A one-dimensional mixture of two Bose gases and one Fermi gas with contact repulsion

Spinless particles fill an infinite line, with ħ = 1, total density 1 and pair potentials λc δ(x − x′). We bound the ground-state energy per particle, E, at λ = 0.05, 0.2, 0.5 and 2.

Species | Density | Mass | c with A | c with B | c with C
A (boson) | 0.1 | 1 | 4 | 2 | 2
B (boson) | 0.5 | 1.25 | 2 | 5 | 2
C (fermion) | 0.4 | 1 | 2 | 2 | –

Bounds on E and e(γ) are rounded outwards (lower ones down, upper ones up). Gaps come from the printed numbers.

A Lieb–Liniger gas of density n, inverse mass μ and coupling g has the energy density μn³e(γ)/2, with γ = g/(μn). Here e rises from γ at weak coupling to π²/3, and is enclosed from its integral equation, at the unrounded γ. The lowest state of any symmetry is bosonic, so this is a lower bound for any set of species that share μ and g. Split H into such pieces, where the μ's of those that hold a species add to at most its 1/mass, and the g's of those that hold a pair to at most its λc. The pieces' energies add to a lower bound. Like fermions never meet, so their coupling counts as ∞.

λ | Piece | n | μ | g | γ | e(γ) ≥ | Energy
0.05 | ABC | 1 | 0.074 | 0.1 | 1.35 | 0.8000 | 0.02960
0.05 | A | 0.1 | 0.926 | 0.1 | 1.08 | 0.6776 | 0.00031
0.05 | B | 0.5 | 0.726 | 0.15 | 0.413 | 0.3114 | 0.01413
0.05 | C | 0.4 | 0.926 | ∞ | ∞ | 3.289 | 0.09746
So E ≥ 0.1415.
0.2 | ABC | 1 | 0.26 | 0.4 | 1.54 | 0.8778 | 0.1141
0.2 | A | 0.1 | 0.74 | 0.4 | 5.41 | 1.833 | 0.0007
0.2 | B | 0.5 | 0.54 | 0.6 | 2.22 | 1.124 | 0.0379
0.2 | C | 0.4 | 0.74 | ∞ | ∞ | 3.289 | 0.0779
So E ≥ 0.230.
0.5 | ABC | 1 | 0.46 | 1 | 2.17 | 1.109 | 0.2551
0.5 | A | 0.1 | 0.54 | 1 | 18.5 | 2.686 | 0.0007
0.5 | B | 0.5 | 0.34 | 1.5 | 8.82 | 2.220 | 0.0472
0.5 | C | 0.4 | 0.54 | ∞ | ∞ | 3.289 | 0.0568
So E ≥ 0.359.
2 | ABC | 1 | 0.8 | 4 | 5.00 | 1.768 | 0.707
2 | A | 0.1 | 0.2 | 4 | 200 | 3.225 | 0.0003
2 | C | 0.4 | 0.2 | ∞ | ∞ | 3.289 | 0.021
So E ≥ 0.72. Unused coupling: BB 6.

From above, a group of species shares one Lieb–Liniger wavefunction, with μ averaged over its particles and g over its pairs. Groups that overlap are independent, and add the mean field λc n n′ for each two of their species. Separate domains divide the line; n is then the density inside one, and its energy is weighted by its share.

λ | Group | Domain (share) | n | μ | g | γ | e(γ) ≤ | Energy
0.05 | A | 1 (1) | 0.1 | 1 | 0.2 | 2.00 | 1.051 | 0.00053
0.05 | B | 1 (1) | 0.5 | 0.8 | 0.25 | 0.625 | 0.4404 | 0.02202
0.05 | C | 1 (1) | 0.4 | 1 | ∞ | ∞ | 3.290 | 0.10528
Mean field adds 0.02900, so E ≤ 0.1569.
0.2 | A | 1 (1) | 0.1 | 1 | 0.8 | 8.00 | 2.147 | 0.0011
0.2 | B | 1 (1) | 0.5 | 0.8 | 1 | 2.50 | 1.212 | 0.0606
0.2 | C | 1 (1) | 0.4 | 1 | ∞ | ∞ | 3.290 | 0.1053
Mean field adds 0.1160, so E ≤ 0.283.
0.5 | AB | 1 (1) | 0.6 | 5/6 | 149/72 | 4.14 | 1.613 | 0.1452
0.5 | C | 1 (1) | 0.4 | 1 | ∞ | ∞ | 3.290 | 0.1053
Mean field adds 0.2400, so E ≤ 0.491.
2 | AB | 1 (0.54) | 10/9 | 5/6 | 149/18 | 8.94 | 2.230 | 0.688
2 | C | 2 (0.46) | 20/23 | 1 | ∞ | ∞ | 3.290 | 0.498
So E ≤ 1.19.

Method | λ = 0.05 | λ = 0.2 | λ = 0.5 | λ = 2
E ≥, pieces of one species (0.02 s per λ) | 0.1278 | 0.166 | 0.204 | 0.24
E ≥, pieces of up to two species (0.06 s) | 0.1402 | 0.222 | 0.334 | 0.58
E ≥, pieces of up to three species (0.07 s) | 0.1415 | 0.230 | 0.359 | 0.72
E ≤, all independent | 0.1569 | 0.283 | 0.495 | 1.41
E ≤, one group | 1.4805 | 1.481 | 1.481 | 1.49
E ≤, all apart | 0.3350 | 0.585 | 0.837 | 1.22
E ≤, best grouping | 0.1569 | 0.283 | 0.491 | 1.19
best gap/upper bound | 9.8% | 19% | 27% | 39%